Temple's bound for Be₂H₅¹²⁺ as a piece of the simple cubic lattice

Nuclei 1–7, of charges 1, 1, 4, 4, 1, 1, 1, are fixed at (0,0,0), (0,0,1), (0,1,1), (1,0,1), (1,1,0), (1,1,1) and (1,1,2), in units of 1.5. An electron in ℝ³, at distances r₁, …, r₇ from them, has H = −½Δ − 1/r₁ − 1/r₂ − 4/r₃ − 4/r₄ − 1/r₅ − 1/r₆ − 1/r₇ in atomic units. We enclose its ground energy E from a trial function's mean ⟨H⟩ and variance σ².

Bounds are rounded outwards (lower ones down, upper ones up), and gaps come from the printed numbers. Each basis's ⟨H⟩ and Eckart's numerator are rounded up, and ρ and Eckart's denominator down.

The point group Cs makes the sites within {3,4} equivalent. The distances, which the sums use unrounded, are
site | to 1 | to 2 | to 3 | to 4 | to 5 | to 6 | to 7 | others' charge/distance, summed | ⟨H⟩ in its 1s orbital
1 | 0 | 1.5 | 2.12 | 2.12 | 2.12 | 2.60 | 3.67 | 5.57 | −5.78
2 | 1.5 | 0 | 1.5 | 1.5 | 2.60 | 2.12 | 2.60 | 7.24 | −6.96
3 | 2.12 | 1.5 | 0 | 2.12 | 2.12 | 1.5 | 2.12 | 4.63 | −12.6
5 | 2.12 | 2.60 | 2.12 | 2.12 | 0 | 1.5 | 3 | 5.63 | −5.84
6 | 2.60 | 2.12 | 1.5 | 1.5 | 1.5 | 0 | 1.5 | 7.52 | −7.16
7 | 3.67 | 2.60 | 2.12 | 2.12 | 3 | 1.5 | 0 | 5.43 | −5.66

The ground state has no node, so the group leaves it unchanged, and all trial functions below are invariant too. If ρ is at most the next level of that symmetry, then ⟨(H−E)(H−ρ)⟩ ≥ 0, so E ≥ ⟨H⟩ − σ²/(ρ − ⟨H⟩) once ⟨H⟩ < ρ. Birman–Schwinger with N Sturmian shells on each of the 7 sites and a bounded tail certifies these floors under the first three such levels:
N | lowest | second | third | time
2 | −24.6 | −12.8 | −12.7 | 30 ms
4 | −16.9 | −8.95 | −7.95 | 50 ms
6 | −14.3 | −8.51 | −7.52 | 0.2 s
8 | −13.5 | −8.35 | −7.48 | 0.9 s
10 | −13.09 | −8.267 | −7.470 | 4.0 s
So take ρ = −8.27.

As a first trial function u, add up
3e^(−1.5rᵢ²) + 10e^(−12rᵢ²) for i = 3,4.
With T = −½Δ and V = T − H, normalized u has ⟨T⟩ = 6.19, ⟨V⟩ = 18.34, ‖Tu‖² = 131.3, 2⟨Tu,Vu⟩ = 410.0 and ⟨V²⟩ = 497.9. So ⟨H⟩ is in [−12.16, −12.15] and σ² = ‖Hu‖² − ⟨H⟩² ≈ 131.3 − 410.0 + 497.9 − 147.7, from unrounded integrals, is at most 71.6, which gives E ≥ −12.16 − 71.6/3.88 ≥ −30.7.

Now give each site Gaussians with exponents 0.3×2.5ʲ, j = 0–31 for s, 1–10 for p, 1–6 for d and 2–4 for f, and keep their combinations of that symmetry; the interval integrals take 21 s. Temple uses the Ritz vector, and Lehmann's bound is Temple's maximized over the basis, which grows in j or in angular momentum, whichever gives the smaller σ². The split is the percentage of σ² within 0.03 of a site, from 0.03 to 0.3, and beyond 0.3 (uncertified).
basis | size | ⟨H⟩ | σ² ≤ | split | Temple | Lehmann | its gap/(−E)
s, j≤3 | 24 | −11.77 | 58.5 | 35/55/10 | −28.5 | −19.4 | 60%
s, j≤6 | 42 | −12.63 | 50.2 | 85/14/1 | −24.2 | −17.8 | 41%
s, j≤10 | 66 | −12.66 | 10.6 | 97/1/2 | −15.1 | −14.5 | 14%
s, j≤15 | 96 | −12.664 | 1.33 | 81/2/17 | −12.97 | −12.96 | 2.3%
s, j≤20 | 126 | −12.6644 | 0.361 | 31/7/62 | −12.747 | −12.735 | 0.56%
sp, j≤20 | 256 | −12.6951 | 0.127 | 86/<1/14 | −12.724 | −12.723 | 0.22%
sp, j≤25 | 286 | −12.69518 | 0.0292 | 38/3/59 | −12.7018 | −12.7006 | 0.043%
spd, j≤25 | 406 | −12.69664 | 0.0126 | 87/1/12 | −12.6995 | −12.6995 | 0.023%
spd, j≤31 | 442 | −12.696646 | 0.00231 | 31/6/63 | −12.69717 | −12.69714 | 0.0039%
spdf, j≤31 | 523 | −12.696696 | 0.00137 | 53/8/39 | −12.69701 | −12.69700 | 0.0024%
In the last row Temple's bound is 0.00137/4.43 ≈ 0.00031 under ⟨H⟩, and beats the Sturmian floor −13.09.

Raising the top exponent from 2861 to 279397 divides σ² by 8.0 and lifts Temple's bound by 2.1, while the unrounded ⟨H⟩ moves by 0.0001. A missing cusp costs variance in proportion to (charge × ψ)² at the site. The best ψ has |ψ| = 0.0032 at {1}, |ψ| = 0.040 at {2}, |ψ| = 3.1 at {3,4}, |ψ| = 0.0033 at {5}, |ψ| = 0.043 at {6} and |ψ| = 0.0030 at {7}, which, counting every site, predicts shares of <1%, <1%, 100%, <1%, <1% and <1%; within 0.03 of the sites, the row s, j≤10 has <1%, <1%, 100%, <1%, <1% and <1%. In the row s, j≤3, Lehmann's vector cuts Temple's error, measured from −12.696696, 2.4-fold although only 47% of it is the wanted state; 34% is the last row's second Ritz state, at −8.17.

Leaving out some of the 523 functions moves the two unrounded bounds as follows:
left out | ⟨H⟩ rises by | Lehmann falls by
j>10 | 0.00013 | 0.61
exponents up to 0.75 | 0.00082 | 0.00087
p | 0.016 | 0.0099
d | 0.0012 | 0.0011
f | 5.0×10⁻⁵ | 0.00014
those on {1} | 1.4×10⁻⁶ | 6.0×10⁻⁶
those on {2} | 0.00011 | 0.00028
those on {3,4} | 2.6 | 2.1
those on {5} | 1.5×10⁻⁶ | 6.2×10⁻⁶
those on {6} | 0.00011 | 0.00025
those on {7} | 1.7×10⁻⁶ | 6.1×10⁻⁶

The second level's floor from N = 2, −12.8, is under E itself and can't serve as ρ. With ρ = −8.95 from N = 4, Temple's last gap would be 0.00037 in place of 0.00031. Ignoring symmetry, ρ couldn't exceed the first excited level, about −12.6355 (uncertified), which would widen the gap at least 72-fold. Lehmann's method with two levels under ρ = −7.47 gives E ≥ −12.69695. Its floor for the second level of this symmetry, with the second Ritz value, puts that level in [−8.1764, −8.1704], which is [4.5202, 4.5266] above E. By Eckart's inequality, at most (⟨H⟩ − E)/(ρ − E) ≤ 0.00026/4.42 ≤ 5.9×10⁻⁵ of the last Ritz vector's squared norm lies outside the true state. Altogether −12.69695 ≤ E ≤ −12.696696.